Certified correlations of a spin-½ Heisenberg strip with four sites and one octagon per cell

Each cell n ∈ ℤ has spins aₙ, bₙ, cₙ and dₙ of length ½ (ħ = 1), and

H = Σₙ [0.25 (aₙ·bₙ + cₙ·dₙ) + aₙ·aₙ₊₁ + dₙ·dₙ₊₁ + bₙ·cₙ].

Bound the mean of O = bₙ·aₙ₊₁, averaged over n, in every ground state, and then other correlations.

Bounds, including those on probabilities, are rounded outwards (lower ones down, upper ones up). Widths and probabilities come from the printed bounds.

The spectrum of O runs from −0.75 to 0.25. A matrix-product state of bond dimension χ = 48 has energy at most U = −1.6486 per cell. A ground state of H is a trial state for H + tΣₙO, so if that operator's energy is at least L(t), then t⟨O⟩ ≥ L(t) − U.

For t = 2, that operator is the sum of the translates of

K = 0.25 a₂·b₂ + 0.25 c₂·d₂ + a₂·a₃ + d₁·d₂ + b₂·c₂ + 2 b₂·a₃.

The sectors of K begin at −2.696 for total spin 0, −2.358 for 1, −1.286 for 2 and 1.375 for 3. So ⟨O⟩ ≥ (−2.696 + 1.6486)/2 ≥ −0.524.

Averaged over translations, any state's density matrix on the consecutive sites c₁, d₁, a₂, b₂, c₂, d₂, a₃, b₃, c₃, d₃, a₄ (written c₁…a₄) has equal marginals on its first and last seven spins. Minimizing the energy over all such matrices, at round values of t picked with hindsight from the optimization below, gives:

t | L(t) | ⟨O⟩
−5 | −2.716 | ≤ 0.214
−2 | −2.046 | ≤ 0.199
−1 | −1.866 | ≤ 0.218
0.5 | −1.771 | ≥ −0.245
1 | −1.844 | ≥ −0.196
2 | −2.252 | ≥ −0.302

With t optimized for each side, and shown rounded, the interval closes as follows. Each row rests on separate certificates, which are not printed. At infinite t, H drops out, which leaves a bound on O alone, such as an end of its spectrum. Widths are fractions of the operator's spectral range.

best cluster tried of each length, by L(0) | L(0) | best t (lower, upper) | ⟨O⟩ | width | time
d₁…a₃ | −2.263 | 2.11, −∞ | −0.522 to 0.25 | 77% | 0.07 s
c₁…a₃ | −2.259 | 1.75, −∞ | −0.482 to 0.25 | 73% | 0.09 s
a₁…d₂ | −2.259 | 2.03, −∞ | −0.472 to 0.25 | 72% | 0.1 s
a₁…a₃ | −2.011 | 1.485, −56 | −0.414 to 0.25 | 66% | 0.3 s
d₁…a₄ | −1.764 | 0.86, −2.0 | −0.203 to 0.202 | 41% | 0.7 s
c₁…a₄ | −1.764 | 0.903, −1.96 | −0.194 to 0.199 | 39% | 3 s

Without any U, c₁…a₄ allows −0.75 to 0.25; with U = −0.87499 (χ = 1), −0.674 to 0.25; with U = −1.275 (χ = 2), −0.481 to 0.25; with U = −1.509 (χ = 4), −0.322 to 0.241; with U = −1.621 (χ = 8), −0.223 to 0.211.

The same method bounds other means. The last two columns, from the density matrix that gives L(0) and from the trial state, are uncertified.

operator | spectral range | proved on c₁…a₄ | width | at L(0) | trial state
aₙ·bₙ | 1 | −0.310 to 0.147 | 46% | −0.055 | −0.059
aₙ·aₙ₊₁ | 1 | −0.501 to −0.378 | 12% | −0.497 | −0.439
bₙ·cₙ | 1 | −0.75 to −0.603 | 15% | −0.742 | −0.741
dₙ·aₙ₊₁ | 1 | −0.345 to 0.225 | 57% | 0.010 | 0.043
aₙ·cₙ | 1 | −0.185 to 0.210 | 40% | 0.051 | 0.054
cₙ·aₙ₊₁ | 1 | −0.277 to 0.151 | 43% | −0.036 | −0.038
aₙ·dₙ | 1 | −0.327 to 0.244 | 57% | −0.011 | −0.044
bₙ·aₙ₊₁ | 1 | −0.194 to 0.199 | 39% | 0.034 | 0.038
cₙ·bₙ₊₁ | 1 | −0.263 to 0.196 | 46% | 0.008 | 0.008

These averages over n have consequences. The spins aₙ and aₙ₊₁ are entangled for at least some n, as −0.378 < −0.25, the limit for separable states, and form a singlet with mean probability 62.8 to 75.1%. The spins bₙ and cₙ are entangled for at least some n, as −0.603 < −0.25, and form a singlet with mean probability 85.3 to 100.0%. The signs of ⟨aₙ·bₙ⟩, ⟨dₙ·aₙ₊₁⟩, ⟨aₙ·cₙ⟩, ⟨cₙ·aₙ₊₁⟩, ⟨aₙ·dₙ⟩, ⟨bₙ·aₙ₊₁⟩ and ⟨cₙ·bₙ₊₁⟩ stay open.